Two-sided bounds on the four lowest ³S levels of Fe²⁴⁺

Two electrons move in continuous space around a fixed nucleus of charge 26. In atomic units,
H = p₁²/2 + p₂²/2 − 26/r₁ − 26/r₂ + 1/r₁₂.
The ³S sector has L = 0, even parity and antisymmetry in the positions of 1 and 2. Its continuum starts at E∞ = −338, the 1s energy of Fe²⁵⁺. Enclose its lowest levels E₁ ≤ E₂ ≤ E₃ ≤ E₄, relative to the binding energies Bₖ = E∞ − Eₖ.

Bounds and the final ranges are rounded outwards (lower ends down, upper ends up). Gaps, shortfalls and percentages in the text come from the printed numbers, unless stated otherwise.

Dropping the repulsion. Removing the positive term 1/r₁₂ lowers every level and leaves the hydrogenic energies −338/n₁² − 338/n₂², of which those with both particles above 1s lie in the continuum. So E₁ ≥ −422.500 (1s2s), E₂ ≥ −375.556 (1s3s), E₃ ≥ −359.125 (1s4s), E₄ ≥ −351.520 (1s5s) and E₅ ≥ −347.389 (1s6s). These products are antisymmetrized. The radial functions begin 1s ∝ exp(−26r), 2s ∝ (1 − 13r) exp(−13r), 3s ∝ (1 − (52/3)r + 50.1r²) exp(−(26/3)r), 4s ∝ (1 − 19.5r + 84.5r² − 91.5r³) exp(−6.5r) and 5s ∝ (1 − 20.8r + 108r² − 187r³ + 97.5r⁴) exp(−5.2r).

Bazley's projection. Part of the repulsion can be put back: summed over the lowest j of these states, Cauchy–Schwarz gives 1/r₁₂ ≥ Σ |m⟩(D⁻¹)ₘₙ⟨n| with Dₘₙ = ⟨m|r₁₂|n⟩. For 1s2s, 1s3s, 1s4s and 1s5s,
D ≈ [0.241, −0.0683, −0.0285, −0.0172; −0.0683, 0.524, −0.145, −0.0593; −0.0285, −0.145, 0.925, −0.245; −0.0172, −0.0593, −0.245, 1.44],
D⁻¹ ≈ [4.38, 0.660, 0.272, 0.126; 0.660, 2.12, 0.396, 0.163; 0.272, 0.396, 1.21, 0.226; 0.126, 0.163, 0.226, 0.741],
whose diagonal keeps 90%, 87%, 84% and 78% of their mean repulsions 4.89, 2.44, 1.44 and 0.945. Adding such a matrix, unrounded, to the j energies and diagonalizing gives the bounds below, for some of the j tried. States left out keep their energies, and are named in brackets where they set a bound.
j | up to | E₁ ≥ | E₂ ≥ | E₃ ≥ | E₄ ≥ | E₅ ≥
1 | 1s2s | −418.348 | −375.556 (1s3s) | −359.125 (1s4s) | −351.520 (1s5s) | −347.389 (1s6s)
2 | 1s3s | −418.196 | −373.565 | −359.125 (1s4s) | −351.520 (1s5s) | −347.389 (1s6s)
4 | 1s5s | −418.131 | −373.434 | −357.911 | −350.773 | −347.389 (1s6s)
5 | 1s6s | −418.120 | −373.418 | −357.888 | −350.729 | −346.864
6 | 1s7s | −418.113 | −373.409 | −357.877 | −350.713 | −346.833
16 | 1s17s | −418.098 | −373.389 | −357.855 | −350.688 | −346.802

Temple and Lehmann. Take the bound on E₅, rounded down, as ρ = −346.81. No level lies between E₄ and ρ, so (H − E₄)(H + 346.81) ≥ 0. Any ψ with ⟨H⟩ < −346.81 and variance σ² then gives E₄ ≥ ⟨H⟩ − σ²/(−346.81 − ⟨H⟩). Temple's bound uses the fourth Rayleigh–Ritz function, and Lehmann's the function that maximizes the right-hand side, among
ψ = P(Ω) exp(−26r₁ − 5r₂) + P(Ω − 2) exp(−30r₁ − 30r₂) − (1 ↔ 2),
where each P(n) is any polynomial of degree n in r₁, r₂, r₁₂ (absent for n < 0). For φ = exp(−26r₁ − 5r₂), with θᵢ the angle at particle i,
Hφ/φ ≈ −350.5 − 21/r₂ + 1/r₁₂,
[H, r₁₂]φ/φ ≈ −2/r₁₂ + 26 cos θ₁ + 5 cos θ₂,
so a factor 1 + 0.5r₁₂ cancels φ's pole at r₁₂ = 0. In ψ the exchange term adds a node there, which changes that factor to 1 + 0.25r₁₂. The table gives the Ritz upper bound, that function's variance, the two lower bounds, and the gap from Lehmann to Ritz.
Ω | terms | Ritz | σ² | Temple | Lehmann | gap/B₄ | seconds
1 | 4 | 87 | 523000 | – | – | – | 0.01
2 | 10 | −101 | 17400 | – | – | – | 0.03
3 | 21 | −341 | 11900 | – | – | – | 0.07
4 | 38 | −350.5895 | 0.467 | −350.72 | −350.5931 | 2.9e-4 | 0.2
5 | 63 | −350.59002 | 0.0114 | −350.5931 | −350.59045 | 3.4e-5 | 0.3
7 | 142 | −350.5900313 | 9.32e-5 | −350.590056 | −350.5900361 | 3.8e-7 | 2
9 | 270 | −350.590031344 | 6.86e-7 | −350.59003153 | −350.590031406 | 4.9e-9 | 7
Up to Ω = 3 the Ritz value exceeds −346.81, so no lower bound is given. At Ω = 4, by the unrounded values, Lehmann gives up about 3.9e-4 in ⟨H⟩ to cut σ² from 0.467 to 0.0149. Interval arithmetic certifies −350.590031406 ≤ E₄ ≤ −350.590031344, and the upper bound gives the scale B₄ ≈ 12.59.

A certificate of 11 terms:
ψ = (1 − 21.672r₂ − 0.075882r₁₂ + 112.18r₂² + 0.22282r₁₂² − 190.62r₂³ − 0.24381r₁₂³ + 96.535r₂⁴ + 0.11548r₂r₁₂³) exp(−26r₁ − 5r₂) + (0.69684r₂ + 4.0749r₂²) exp(−30r₁ − 30r₂) − (1 ↔ 2)
has ⟨H⟩ ≈ −350.58909 and σ² ≈ 0.0253. Subtracting 0.0253/3.77909 gives E₄ ≥ −350.5958, which is 4.6e-4 B₄ short of the upper bound. Refitting without each term in turn, with unrounded coefficients, multiplies the shortfall by 220, 900, 3.6, 1000, 2.5, 1100, 1.8, 1200, 1.4, 1.7, 1.2.

What mattered for E₄. With the space at Ω = 5 restricted in one way at a time, the unrounded bounds lie this far from the unrounded Ritz value at Ω = 9, in units of B₄:
restriction | terms | Ritz above | Lehmann below
full space | 63 | 3.0e-7 | 3.3e-5
without exp(−30r₁ − 30r₂) | 56 | 1.7e-6 | 8.4e-5
no r₁₂ in P | 25 | 7.8e-6 | 0.0016
even powers of r₁₂ in P | 39 | 2.6e-6 | 9.4e-4
P linear in r₁₂ | 42 | 4.6e-7 | 1.2e-4
P quadratic in r₁₂ | 53 | 3.0e-7 | 3.8e-5
exact cusps for each exponential | 42 | 1.1e-5 | 0.0014

Level 3. The lower bound on E₄, rounded down, now serves as ρ = −350.6, with
ψ = P(Ω) exp(−26r₁ − 6.2r₂) + P(Ω − 2) exp(−30r₁ − 30r₂) − (1 ↔ 2). Its first term has Hφ/φ ≈ −357.22 − 19.8/r₂ + 1/r₁₂.
Ω | terms | Ritz | σ² | Temple | Lehmann | gap/B₃ | seconds
1 | 4 | −4 | 72500 | – | – | – | 0.01
2 | 10 | −333 | 27200 | – | – | – | 0.03
3 | 21 | −357.703 | 2.90 | −358.12 | −357.719 | 8.1e-4 | 0.09
4 | 38 | −357.70869 | 0.0214 | −357.7118 | −357.70937 | 3.5e-5 | 0.2
5 | 63 | −357.70870 | 0.00320 | −357.70916 | −357.70885 | 7.6e-6 | 0.5
7 | 142 | −357.7087104 | 4.13e-5 | −357.7087163 | −357.7087124 | 1.0e-7 | 2
Up to Ω = 2 the Ritz value exceeds −350.6, so no lower bound is given. At Ω = 3, by the unrounded values, Lehmann gives up about 0.0025 in ⟨H⟩ to cut σ² from 2.90 to 0.121. So −357.7087124 ≤ E₃ ≤ −357.7087104, and the upper bound gives the scale B₃ ≈ 19.71.

A certificate of 10 terms:
ψ = (1 − 19.83r₂ − 0.1107r₁₂ + 86.65r₂² + 0.3234r₁₂² − 98.63r₂³ − 0.3427r₁₂³ + 9.311r₂⁴ + 0.1486r₂r₁₂³) exp(−26r₁ − 6.2r₂) + (1.869r₂r₁₂) exp(−30r₁ − 30r₂) − (1 ↔ 2)
has ⟨H⟩ ≈ −357.70837 and σ² ≈ 0.0311. Subtracting 0.0311/7.10837 gives E₃ ≥ −357.7128, which is 2.1e-4 B₃ short of the upper bound. Refitted without each term in turn, the shortfall grows by factors of 420, 460, 4.1, 340, 2.6, 140, 1.6, 5.3, 1.2, 1.6.

Lehmann's bound on E₃ at Ω = 5, with other proved values of ρ, each rounded down, and its shortfall from the upper bound −357.7087104:
level that ρ bounds, and how | ρ | E₃ ≥ | shortfall/B₃
E₄, no repulsion | −351.52 | −357.70887 | 8.1e-6
E₄, Bazley, j = 16 | −350.69 | −357.70885 | 7.1e-6
E₄, as above | −350.6 | −357.70885 | 7.1e-6
Lehmann's method can also skip a level. Bazley gives E₅ ≥ −346.9, and if (H − E)(H + 346.9) is negative on a two-dimensional space, then two levels lie in between, so E₃ > E. At Ω = 5 that gives E₃ ≥ −357.70880, and cuts the shortfall from 7.1e-6 to 4.5e-6 B₃.

Level 2. The lower bound on E₃, rounded down, now serves as ρ = −357.8, with
ψ = P(Ω) exp(−26r₁ − 8.3r₂) + P(Ω − 2) exp(−30r₁ − 30r₂) − (1 ↔ 2). Its first term has Hφ/φ ≈ −372.445 − 17.7/r₂ + 1/r₁₂.
Ω | terms | Ritz | σ² | Temple | Lehmann | gap/B₂ | seconds
1 | 4 | −345 | 31400 | – | – | – | 0.02
2 | 10 | −373.1459 | 2.83 | −373.34 | −373.167 | 6.0e-4 | 0.03
3 | 21 | −373.15123 | 0.0258 | −373.1530 | −373.1524 | 3.3e-5 | 0.09
4 | 38 | −373.151249 | 0.004622 | −373.15156 | −373.15143 | 5.1e-6 | 0.2
5 | 63 | −373.1512507 | 0.00145 | −373.151346 | −373.151286 | 1.0e-6 | 0.8
7 | 142 | −373.15125102 | 2.45e-5 | −373.1512527 | −373.15125171 | 2.0e-8 | 2
Up to Ω = 1 the Ritz value exceeds −357.8, so no lower bound is given. At Ω = 2, by the unrounded values, Lehmann gives up about 0.0029 in ⟨H⟩ to cut σ² from 2.83 to 0.365. So −373.15125171 ≤ E₂ ≤ −373.15125102, and the upper bound gives the scale B₂ ≈ 35.15.

A certificate of 9 terms:
ψ = (1 − 17.73r₂ − 0.1378r₁₂ + 52.54r₂² + 0.004579r₁r₂ + 0.3208r₁₂² − 5.732r₂³ − 0.1947r₁₂³) exp(−26r₁ − 8.3r₂) + (2.376r₂r₁₂) exp(−30r₁ − 30r₂) − (1 ↔ 2)
has ⟨H⟩ ≈ −373.15101 and σ² ≈ 0.0615. Subtracting 0.0615/15.35101 gives E₂ ≥ −373.1551, which is 1.1e-4 B₂ short of the upper bound. Refitted without each term in turn, the shortfall grows by factors of 550, 630, 4.0, 310, 1.0, 2.2, 3.8, 1.3, 1.8.

Uncertified moments of three trial functions for E₂, where a cusp is the mean logarithmic slope of ψ at contact:
function | Ritz, Ω = 2 | Lehmann, Ω = 2 | Ritz, Ω = 7
⟨r₁⟩ = ⟨r₂⟩ | 0.2983 | 0.2993 | 0.2957
⟨r₁₂⟩ | 0.5430 | 0.5450 | 0.5379
⟨1/r₁₂⟩ | 2.347 | 2.329 | 2.372
cusp in r₁ (Kato's value: −26) | −25.99 | −26.00 | −26.00

Level 1. The lower bound on E₂, rounded down, now serves as ρ = −373.2, with
ψ = P(Ω) exp(−26r₁ − 16r₂) + P(Ω − 2) exp(−30r₁ − 30r₂) − (1 ↔ 2). Its first term has Hφ/φ ≈ −466 − 10/r₂ + 1/r₁₂.
Ω | terms | Ritz | σ² | Temple | Lehmann | gap/B₁ | seconds
0 | 1 | −357 | 79100 | – | – | – | 0.01
1 | 4 | −415.6 | 1900 | −461 | −423.2 | 0.095 | 0.02
2 | 10 | −417.58 | 94.9 | −419.8 | −417.76 | 0.0023 | 0.03
3 | 21 | −417.6603 | 2.46 | −417.716 | −417.6622 | 2.4e-5 | 0.08
5 | 63 | −417.6614564 | 6.30e-4 | −417.661471 | −417.6614589 | 3.1e-8 | 0.6
Up to Ω = 0 the Ritz value exceeds −373.2, so no lower bound is given. At Ω = 2, by the unrounded values, Lehmann gives up about 0.19 in ⟨H⟩ to cut σ² from 94.9 to 15.7. So −417.6614589 ≤ E₁ ≤ −417.6614564, and the upper bound gives the scale B₁ ≈ 79.66.

A certificate of 8 terms:
ψ = (1 − 9.68r₂ + 0.764r₁r₂ − 1.11r₂r₁₂ − 0.928r₁r₁₂ + 0.394r₁₂² − 77.9r₂³) exp(−26r₁ − 16r₂) + (−0.305r₂) exp(−30r₁ − 30r₂) − (1 ↔ 2)
has ⟨H⟩ ≈ −417.63806 and σ² ≈ 1.17. Subtracting 1.17/44.43806 gives E₁ ≥ −417.6644, which is 3.7e-5 B₁ short of the upper bound. Refitted without each term in turn, the shortfall grows by factors of 120, 300, 2.6, 5.5, 2.6, 2.3, 390, 1.6.

Where the slack in E₁ is. By quadrature, each range of the larger distance holds these shares of the Ritz function's probability and variance:
max(r₁, r₂) | probability at Ω = 3 | σ² at Ω = 2 | σ² at Ω = 3
below 0.02 | < 0.1% | 6.2% | 9.7%
0.02 to 0.07 | 0.2% | 46.2% | 55.8%
0.07 to 0.2 | 36.5% | 33.2% | 15.8%
0.2 to 0.6 | 63.1% | 14.2% | 17.3%
above 0.6 | 0.2% | 0.2% | 1.4%

Larger spaces. Extra terms can go into a higher degree, or into tighter exponentials. With each ρ unchanged:
level | added to ψ | Ω | terms | Ritz | Lehmann | gap/Bₖ | seconds
E₁ | none | 11 | 459 | −417.66145652837 | −417.66145652893 | 7.0e-12 | 10
E₁ | P(Ω − 3) exp(−90r₁ − 90r₂) | 11 | 529 | −417.661456528375 | −417.661456528407 | 4.0e-13 | 20
E₁ | P(Ω − 3) exp(−90r₁ − 90r₂) + P(Ω − 4) exp(−270r₁ − 270r₂) | 12 | 745 | −417.6614565283755 | −417.6614565283811 | 7.0e-14 | 40
E₂ | none | 11 | 459 | −373.1512510316 | −373.1512510343 | 7.7e-11 | 10
E₂ | P(Ω − 3) exp(−90r₁ − 90r₂) | 11 | 529 | −373.15125103168 | −373.15125103186 | 5.1e-12 | 20
E₂ | P(Ω − 3) exp(−90r₁ − 90r₂) + P(Ω − 4) exp(−270r₁ − 270r₂) | 12 | 745 | −373.151251031689 | −373.151251031716 | 7.7e-13 | 50
E₃ | none | 11 | 459 | −357.7087104899 | −357.7087104942 | 2.2e-10 | 30
E₃ | P(Ω − 3) exp(−90r₁ − 90r₂) | 11 | 529 | −357.70871048994 | −357.70871049025 | 1.6e-11 | 40
E₃ | P(Ω − 3) exp(−90r₁ − 90r₂) + P(Ω − 4) exp(−270r₁ − 270r₂) | 12 | 745 | −357.708710489947 | −357.708710489997 | 2.5e-12 | 90
E₄ | none | 11 | 459 | −350.5900313442 | −350.5900313501 | 4.7e-10 | 10
E₄ | P(Ω − 3) exp(−90r₁ − 90r₂) | 11 | 529 | −350.59003134428 | −350.59003134474 | 3.7e-11 | 20
E₄ | P(Ω − 3) exp(−90r₁ − 90r₂) + P(Ω − 4) exp(−270r₁ − 270r₂) | 12 | 745 | −350.590031344283 | −350.590031344359 | 6.0e-12 | 40
Each level's first gap divided by its second is 18 for E₁, 15 for E₂, 14 for E₃ and 13 for E₄. The best bounds are −417.6614565283811 ≤ E₁ ≤ −417.6614565283755, −373.151251031716 ≤ E₂ ≤ −373.151251031689, −357.708710489997 ≤ E₃ ≤ −357.708710489947 and −350.590031344359 ≤ E₄ ≤ −350.590031344283.

Bazley's slack. At j = 16, with an eigenvector of about 1.00 1s2s − 0.016 1s3s − 0.0051 1s4s − 0.0026 1s5s + …, the bound E₁ ≥ −418.098 falls short of the best upper bound by 0.0055 B₁. By the unrounded bounds, adding the single state 2s3s recovers 0.0039% of the shortfall and 2p3p 1.2%. These gains needn't add, and these states together recover 1.2%.

What follows. Far out, the outer electron feels −25/r, so B = 312.5/ν² defines an effective quantum number ν. One unit of energy is about 27.211 eV, and the approximate values come from the lower ends. The last 3 columns show how far each lower bound falls short of the best upper one, divided by that level's scale.
k | Bₖ | ≈ Bₖ in eV | ν | no repulsion | Bazley | Lehmann
1 | 79.6614565283755 to 79.6614565283811 | 2170 | 1.980 to 1.981 | 0.061 | 0.0055 | 7.0e-14
2 | 35.151251031689 to 35.151251031716 | 957 | 2.981 to 2.982 | 0.068 | 0.0068 | 7.7e-13
3 | 19.708710489947 to 19.708710489997 | 536 | 3.981 to 3.982 | 0.072 | 0.0074 | 2.5e-12
4 | 12.590031344283 to 12.590031344359 | 343 | 4.982 to 4.983 | 0.074 | 0.0078 | 6.0e-12
A separate calculation by the same method puts the ¹S ground state between −659.907333226342 and −659.907333226326, so in this nonrelativistic model E₁ lies 242.245876697944 to 242.245876697967 above it, or about 6592 eV.